Five strictly correlated electrons in a row of three model atoms

On a continuous line, the density ρ is a sum of normalized peaks, with weights 1 for exp(−2|x|), 2.75 for exp(−2|x − 4|) and 1.25 for exp(−2|x − 7|). Pairs at distance d repel with w = 1/(d + 1). V is the least mean repulsion of any plan, a joint distribution of the five positions with density ρ.

Bounds on the repulsion are rounded outwards (lower ones down, upper ones up), but the terms of a sum to the nearest. Gaps come from the printed numbers.

Let N(x) be the mean number to the left of x. For falling, convex w, Seidl's plan is optimal (Colombo, De Pascale and Di Marino): draw t uniformly from (0, 1), and put the electrons where N(x) = t, t + 1, t + 2, t + 3 and t + 4. It keeps the count in every interval as steady as whole numbers allow. Here the electrons' territories meet at x = 1.75, 3.84, 4.30 and 6.56.

To bound its energy, cut t into K equal slices. Since w is convex, a pair's mean repulsion in a slice is at least w at its mean distance (Jensen), and at most the chord of w there, drawn across all distances that the positions' ranges allow (w at the least, if they are unbounded). For K = 5, with the chords from unrounded positions:
t | ranges of the positions | mean positions | repulsion ≥ | ≤
0 to 0.2 | −∞ to −0.46, 1.75 to 3.04, 3.84 to 3.93, 4.30 to 4.45, 6.56 to 6.84 | −0.959, 2.609, 3.887, 4.374, 6.712 | 0.2189 + 0.1711 + 0.1579 + 0.1153 + 0.4390 + 0.3617 + 0.1960 + 0.6725 + 0.2614 + 0.2996 ≥ 2.893 | 3.094
0.2 to 0.4 | −0.46 to −0.11, 3.04 to 3.38, 3.93 to 4.01, 4.45 to 4.68, 6.84 to 7.02 | −0.265, 3.230, 3.971, 4.557, 6.937 | 0.2225 + 0.1910 + 0.1718 + 0.1219 + 0.5744 + 0.4297 + 0.2124 + 0.6305 + 0.2521 + 0.2959 ≥ 3.102 | 3.127
0.4 to 0.6 | −0.11 to 0.11, 3.38 to 3.59, 4.01 to 4.09, 4.68 to 5.07, 7.02 to 7.23 | −0.001, 3.491, 4.048, 4.848, 7.118 | 0.2226 + 0.1981 + 0.1710 + 0.1232 + 0.6423 + 0.4243 + 0.2161 + 0.5556 + 0.2457 + 0.3058 ≥ 3.104 | 3.131
0.6 to 0.8 | 0.11 to 0.46, 3.59 to 3.73, 4.09 to 4.18, 5.07 to 5.96, 7.23 to 7.57 | 0.26, 3.66, 4.13, 5.47, 7.38 | 0.2273 + 0.2053 + 0.1610 + 0.1232 + 0.6803 + 0.3559 + 0.2119 + 0.4274 + 0.2353 + 0.3436 ≥ 2.971 | 3.028
0.8 to 1 | 0.46 to 1.75, 3.73 to 3.84, 4.18 to 4.30, 5.96 to 6.56, 7.57 to ∞ | 0.8850, 3.7866, 4.2402, 6.3048, 8.0724 | 0.2563 + 0.2296 + 0.1558 + 0.1221 + 0.6879 + 0.2842 + 0.1892 + 0.3263 + 0.2069 + 0.3613 ≥ 2.819 | 3.059

Averaging over the slices, with the last upper bound standing for V in gap/V:
K | V ≥ | V ≤ | gap/V | time
1 | 2.91 | 5.41 | 84% | 0.01 s
2 | 2.95 | 3.46 | 17% | 0.02 s
5 | 2.9778 | 3.0878 | 3.7% | 0.04 s
20 | 2.9851 | 2.9979 | 0.43% | 0.1 s
100 | 2.98602 | 2.98738 | 0.046% | 0.7 s
500 | 2.986111 | 2.986294 | 0.0061% | 3 s

The dual certificate is the Kantorovich potential u, whose slope at x is the leftward force from the other electrons when one is at x. With u(−∞) = 0, uncertified and from unrounded positions:
x | ρ | N(x) | the others | u′ | u
−1 | 0.14 | 0.068 | 2.5, 3.9, 4.3, 6.7 | 0.12 | 0.70
0 | 1.0 | 0.500 | 3.5, 4.0, 4.8, 7.1 | 0.13 | 0.83
1 | 0.14 | 0.936 | 3.8, 4.3, 6.4, 8.1 | 0.16 | 0.97
2 | 0.069 | 1.016 | −1.7, 3.8, 4.3, 6.6 | 0.20 | 1.16
3 | 0.38 | 1.185 | −0.5, 3.9, 4.4, 6.8 | 0.43 | 1.46
4 | 2.8 | 2.376 | −0.1, 3.4, 4.6, 7.0 | 0.03 | 1.95
5 | 0.40 | 3.575 | 0.1, 3.6, 4.1, 7.2 | −0.37 | 1.54
6 | 0.22 | 3.809 | 0.5, 3.7, 4.2, 7.6 | −0.10 | 1.32
7 | 1.3 | 4.372 | −0.1, 3.3, 4.0, 4.6 | −0.21 | 1.18
8 | 0.17 | 4.915 | 0.9, 3.8, 4.2, 6.4 | −0.24 | 0.94
9 | 0.023 | 4.988 | 1.6, 3.8, 4.3, 6.5 | −0.15 | 0.75

Moving the peaks, with their shapes fixed (K = 200):
centres | V ≥ | V ≤
0, 2, 3.5 | 4.01571 | 4.01653
0, 3, 5.25 | 3.38677 | 3.38743
0, 6, 10.5 | 2.52867 | 2.52918
0, 8, 14 | 2.27907 | 2.27966